The transverse-field Ising model on a 16-site fragment of the body-centred cubic lattice, at Γ = 1.5

With Pauli matrices on 16 sites, H = C − Γ Σ Xᵢ and C = Σ J ZᵢZⱼ over 32 bonds:
J = 1 on 1–3, 1–4, 1–5, 1–6, 2–5, 2–6, 2–7, 2–8, 3–9, 3–10, 4–10, 4–11, 5–9, 5–10, 5–12, 5–13, 6–10, 6–11, 6–13, 6–14, 7–12, 7–13, 8–13, 8–14, 9–15, 10–15, 10–16, 11–16, 12–15, 13–15, 13–16, 14–16
Bound the lowest energy E₀.

Bounds are rounded outwards (lower ones down, upper ones up), and the values g(b) are rounded down before they are summed. Errors come from the printed bounds.

C is least, −32, in 2 configurations, such as {1,2,9…14} down. So −32 − 16×1.5 = −56 ≤ E₀ ≤ −32. Give each site half of its bonds' energy, of size at most ½Σ|J|. Xᵢ anticommutes with that, so E₀ ≥ −8×√(1.5² + 1.5²) − 4×√(1.5² + 2²) − 4×√(1.5² + 3²) ≥ −40.387.

No off-diagonal element is positive, so E₀ ≥ min Hψ/ψ over configurations, for any ψ > 0 (Barta). Take ψ = r^(C/2) with r = 0.769. If flipping site i raises C by 2bᵢ, then Hψ/ψ = Σ g(bᵢ) with g(b) = −b/2 − 1.5×0.769ᵇ, which is at least −3.311 at b = 6, −2.525 at 4, −2.183 at 3, −1.888 at 2, −1.654 at 1, −1.5 at 0, −1.451 at −1, −1.537 at −2, −1.799 at −3, −2.29 at −4, −4.254 at −6. The worst configuration at 7 of the 29 values of C:
C | configurations | down spins of the worst | Hψ/ψ
−32 | 2 | {1,2,9…14} | 4g(6) + 4g(4) + 8g(3) ≥ −40.808
−26 | 16 | {1,2,9…13} | 3g(6) + 4g(4) + 6g(3) + g(2) + g(1) + g(−3) ≥ −38.472
−24 | 16 | {1,9…14} | 2g(6) + 5g(4) + 6g(3) + 2g(1) + g(−4) ≥ −37.943
−10 | 1520 | {3…7} | 2g(6) + g(4) + 3g(3) + 2g(2) + 3g(1) + g(0) + g(−1) + g(−3) + 2g(−4) ≥ −33.764
0 | 10,756 | {1,9,10,11} | g(6) + g(4) + 4g(3) + 4g(0) + 4g(−3) + g(−4) + g(−6) ≥ −34.308
10 | 1520 | {1,2,9} | 2g(4) + g(3) + g(1) + g(0) + 3g(−1) + 2g(−2) + 3g(−3) + g(−4) + 2g(−6) ≥ −34.009
32 | 2 | {} | 8g(−3) + 4g(−4) + 4g(−6) ≥ −40.568
The other 22 values of C give at least −37.887, so Barta's bound is E₀ ≥ −40.808.

The eigenvector certifies −36.88700 ≤ E₀ ≤ −36.88699. It has mean X ≈ 0.41, and weight ≈ 0.48 on the 2 minima of C. Optimized Barta and Rayleigh bounds, with sizes counted after symmetry, and errors from that upper end relative to the 4.88699 that it gains below −32:
  log ψ ∝ C (1 parameter): −40.775 (80%) and −36.184 (14%)
  a weight per bond (5 parameters): −40.004 (64%) and −36.247 (13%)
  + ZᵢZⱼ at distance 2 (14 parameters, 0.2 s): −37.574 (14%) and −36.679 (4.3%)
  + all ZᵢZⱼ (21 parameters, 0.1 s): −37.361 (9.7%) and −36.747 (2.9%)
  + any function of each bᵢ (28 parameters, 0.6 s): −37.014 (2.6%) and −36.870 (0.35%)
Minimizing ⟨H⟩ subject only to ⟨O†O⟩ ≥ 0 needs no enumeration. It gives −37.334 (9.1%; 66 moments) with O spanned by 1 and single Paulis, −37.334 (9.1%; 175 moments) with bond ZZ too and −36.913 (0.53%; 1364 moments, 2 s) with all bond strings.

The two simple lower bounds at other fields, each retuned:
Γ | anticommutation ≥ | r | Barta ≥ | E₀ ≤
0.25 | −32.27 | 0.541 | −32.43 | −32.13
1 | −36.02 | 0.712 | −36.44 | −34.16
3 | −58.23 | 0.8576 | −58.41 | −51.83
10 | −163.45 | 0.9516 | −163.49 | −160.81